2 + 4 unequal charges on the sphere S² with the long-range repulsion −r

6 classical particles lie on the unit sphere in ℝ³: 2 of kind A with charge q = 1 and 4 of kind B with charge q = 6. A pair at chord distance r has the energy qq′ times −r. Enclose the lowest total energy E₀.

Bounds are rounded outwards (lower ones down, upper ones up). Unless stated otherwise, gaps come from the printed bounds.

With t = x·y = 1 − r²/2, two unit charges have f(t) = −(2 − 2t)^(1/2). The zonal polynomials of S² are P₁ = t, P₂ = (3t² − 1)/2, P₃ = (5t³ − 3t)/2, P₄ = (35t⁴ − 30t² + 3)/8, … By the addition theorem, Σ_ij z_i z_j P_k(t_ij) ≥ 0 for any weights z.

First take z = q. Then any h = Σ c_k P_k ≤ f with c₁, c₂, … ≥ 0 gives E₀ ≥ [676c₀ − 146h(1)]/2, as Σq = 26 and Σq² = 146. That is the Delsarte–Yudin problem for M = 338/73 ≈ 4.63 equal particles. If their low multipoles vanished, a particle's partners would have Σ t^j = M⟨t^j⟩ − 1, with the uniform average ⟨t^j⟩, that is −1, 0.5434, −1, … The best h of degree m touches f at the nodes t of their Gauss or Radau rule, with weights w, and proves 73 Σ w f. The table uses the unrounded t and w.
m | t (w) | f(t) | lower bound
1 | −0.275 (3.63) | −1.597 | −423.25
2 | −1 (0.45), −0.174 (3.18) | −2.000, −1.532 | −421.282

A single h touches f at the same t for all pairs, whatever their charges. Instead give pairs of the kinds a and b their own h_ab = c_ab + Σ G_k[a, b] P_k ≤ f. If the matrices G_k are positive semidefinite, each multipole term T_k = ½ Σ_ij q_i q_j G_k[a_i, a_j] P_k(t_ij) is nonnegative, and E is a constant plus Σ_pairs qq′(f − h_ab) + Σ T_k. A certificate of degree 2, checked in interval arithmetic, is
h_AA = −1.38117 + 0.7998 P₁ + 0.1669 P₂
h_AB = −1.36701 + 0.7357 P₁ + 0.1027 P₂
h_BB = −1.38641 + 0.6768 P₁ + 0.0632 P₂
The G_k pass an exact positivity test, with determinants 5.0×10⁻⁵, 7.9×10⁻⁷. The constant is qq′c_ab for each pair, less ½q² Σ_k G_k[a, a] for each particle:
E₀ ≥ 1 × (−1.38117) + 48 × (−1.36701) + 216 × (−1.38641) − 1 × 0.9667 − 72 × 0.74 = −420.70891.

Semidefinite programs give the best certificates. The middle columns are the dual optimum's nearest shell with at least 0.05 partners, as t (partners), and are uncertified.
degree | A around A | A around B | B around B | lower bound | seconds
1 | 0.162 (1) | −0.054 (2) | −0.327 (3) | −422.83 | 0.06
2 | 0.579 (1) | 0.233 (1.51) | −0.304 (2.91) | −420.694 | 0.09
3 | 0.725 (1) | 0.213 (1.52) | −0.299 (2.89) | −420.681 | 0.1
6 | 0.761 (0.7) | 0.227 (1.53) | −0.299 (2.87) | −420.6591 | 0.2
12 | 0.738 (0.64) | 0.234 (1.52) | −0.301 (2.88) | −420.6586 | 0.5

The best of 800 numerical descents (point group C2v) has its nearest pairs in these ranges (up to four in a row).
pairs | t (partners) | energy of all such pairs
A around A | −0.23 (1) | −1.5655
A around B | 0.32 (1), 0.23 (0.5), −1 (0.5) | −66.9977
B around B | −0.23 (0.5), −0.31 (2), −0.49 (0.5) | −352.0125
So −420.6586 ≤ E₀ ≤ −420.5757. Relative to the correlation energy (the 67.24 saved over random positions), the gap is 1.1% with a single h of degree 2, and with matrices 3.4% at degree 1, 0.18% at 2, 0.16% at 3, 0.12% at 6 and 0.12% at 12.

From unrounded values, the last gap comes from T₃ (23%), T₄ (19%), f − h on AB pairs (18%), f − h on BB pairs (17%) and other terms, each no larger (23% in all). In the degree-12 certificate, the top eigenvectors of G₁, G₂, …, times the charges, weight a B 5.54, 3.67, 0.47, −0.61 times as much as an A, against the charge ratio 6.